Bounds on the strength of the ¹A₁ → ¹B₂ line of phenylborane

Phenylborane, C₆H₇B, is the planar ring C(BH₂)–CH–CH–CH–CH–CH, numbered 1 to 6 in that order, with B7 on C1. The ring atoms lie on a circle in the yz plane, with z pointing from its centre to C1 and numbers increasing from +z towards +y, and outside bonds are radial (120° angles within substituents). Its bonds, and their symmetric copies, are C1–C2 = 1.41, C2–C3 = 1.40, C3–C4 = 1.40, C1–B7 = 1.54, B–H = 1.19 and C–H = 1.09 Å. Ĥ is the Coulomb Hamiltonian of 6 π electrons (42 more are frozen) in 7 orbitals: π₁² π₂² π₃² of Hartree–Fock (RHF) in cc-pVDZ, and the 4 virtual π combinations closest to the STO-3G space. Its rounded integrals define a finite-basis problem, not the continuum one. Energies are in mEh, with totals counted from E(RHF) = −255.979 Eh. The Fock levels are π₁ −502, π₂ −344 (34% on C1), π₃ −338 (26% each on C3 and C5), π₄ 153 (48% on B7), π₅ 237 (26% each on C2 and C6), π₆ 311 (39% on B7) and π₇ 476 (24% on C1). Percentages are uncertified weights of orbitals on atoms and, below, of vectors in excitations i → a of the RHF determinant (only the largest are listed). The active orbitals are then relaxed to minimize the mean energy of the two states below (CASSCF), and keep their names.

ψ₀ is the lowest of 260 ¹A₁ states and ψ₁ the lowest of 230 ¹B₂ states (in C₂v), ω above it. Bound T = |⟨ψ₁|Σy|ψ₀⟩|, with the sum over electrons, in bohr, and this component's oscillator strength f = ⅔ωT² (ω in Eh), given sharp floors under the next level of each symmetry. The trial pairs φ₀, φ₁ start from the determinant with RHF's occupations and its best combination of single excitations (rank 0/1), and are improved by the Ritz method in their Krylov spaces. Bounds are rounded outwards. Widths are taken from the printed bounds; other table entries, intermediate steps and diagnostics use unrounded values.

As an exception, the bounds on f come from the printed ones on T and ω. The sines s₀ and s₁ and the margin e are rounded up, and the percentage after “at least” down.

ψ₁ is 52% π₃ → π₄ and 25% π₂ → π₅. The second levels, rounded down and proved by untimed Cholesky factorizations, are β = 172 for ¹A₁ (80% π₂ → π₄) and 211 for ¹B₂ (19% π₂ → π₅). Filling the highest eigenvalues of y in these orbitals, 2.36, 2.35 and 0, with 6 electrons gives ‖Σy‖ ≤ 9.5.

A trial state with mean energy E and spread σ is within an angle tan θ ≤ σ/(β − E) of its target; call the resulting sines s₀ and s₁. Let t = |⟨φ₁|Σy|φ₀⟩|, and let Δ_j = √(‖Σy φ_j‖² − t²) be the size of whatever else the operator makes of φ_j. Splitting each ψ along and across its φ, Cauchy–Schwarz puts T within e = s₁Δ₀ + s₀Δ₁ + s₀s₁‖Σy‖ of t cos θ₀ cos θ₁.

At Krylov 8, tan θ₀ ≤ 2.201/(172 + 71.756) and tan θ₁ ≤ 9.694/(211 − 94.404), so s₀ = 0.00903 and s₁ = 0.0829. There t = 0.3238, Δ₀ = 2.12 (54% π₂ → π₅ and 18% π₃ → π₄) and Δ₁ = 1.91 (24% π₁ → π₄ and 13% π₃² → π₄²). So e = 0.0829×2.12 + 0.00903×1.91 + 0.00903×0.0829×9.5 ≈ 0.201, and T lies between 0.9965×0.3238 − e and 0.3238 + e, in [0.12, 0.53]. Temple's corrections σ²/(β − E) are 0.0199 and 0.806, which put ω in [165.35, 166.18] about E₁ − E₀ = 166.160.
trial pair | dimensions | ms | t | Δ₀ | Δ₁ | s₀ | s₁ | T | ω | f
rank 0/1 | 1/5 | 0.3 | 0.5684 | 2.73 | 2.85 | no bound, as E > β | – | – | – | –
Krylov 2 | 2/2 | 0.4 | 0.4875 | 2.30 | 2.17 | 0.392 | 0.803 | [0, 6.2] | [3, 217] | [0, 5.6]
Krylov 4 | 4/4 | 0.8 | 0.4101 | 2.12 | 1.93 | 0.120 | 0.282 | [0, 1.6] | [157, 171] | [0, 0.30]
Krylov 6 | 6/6 | 1 | 0.3654 | 2.12 | 1.92 | 0.0284 | 0.142 | [0, 0.76] | [164.1, 166.8] | [0, 0.065]
Krylov 8 | 8/8 | 1 | 0.3238 | 2.12 | 1.91 | 0.00903 | 0.0829 | [0.12, 0.53] | [165.35, 166.18] | [0.001, 0.032]
Krylov 12 | 12/12 | 2 | 0.2906 | 2.13 | 1.89 | 0.00116 | 0.00957 | [0.267, 0.314] | [166.010, 166.022] | [0.0078, 0.0110]
Krylov 16 | 16/16 | 3 | 0.2875 | 2.13 | 1.89 | 8.73×10⁻⁵ | 0.00275 | [0.281, 0.294] | [166.017, 166.019] | [0.00873, 0.00957]

At Krylov 16, 97% of e comes from the upper state's angle alone; the upper state is 117 below its β, and the lower one 244. T's interval, of first order in the errors, is 4.5% of its middle wide, while ω's, of second order, is 0.0012%. This space has no diffuse or outer correlating orbitals, so the real line can lie far from the model's. The starting pair gives f = 0.0461, at least 381% too high.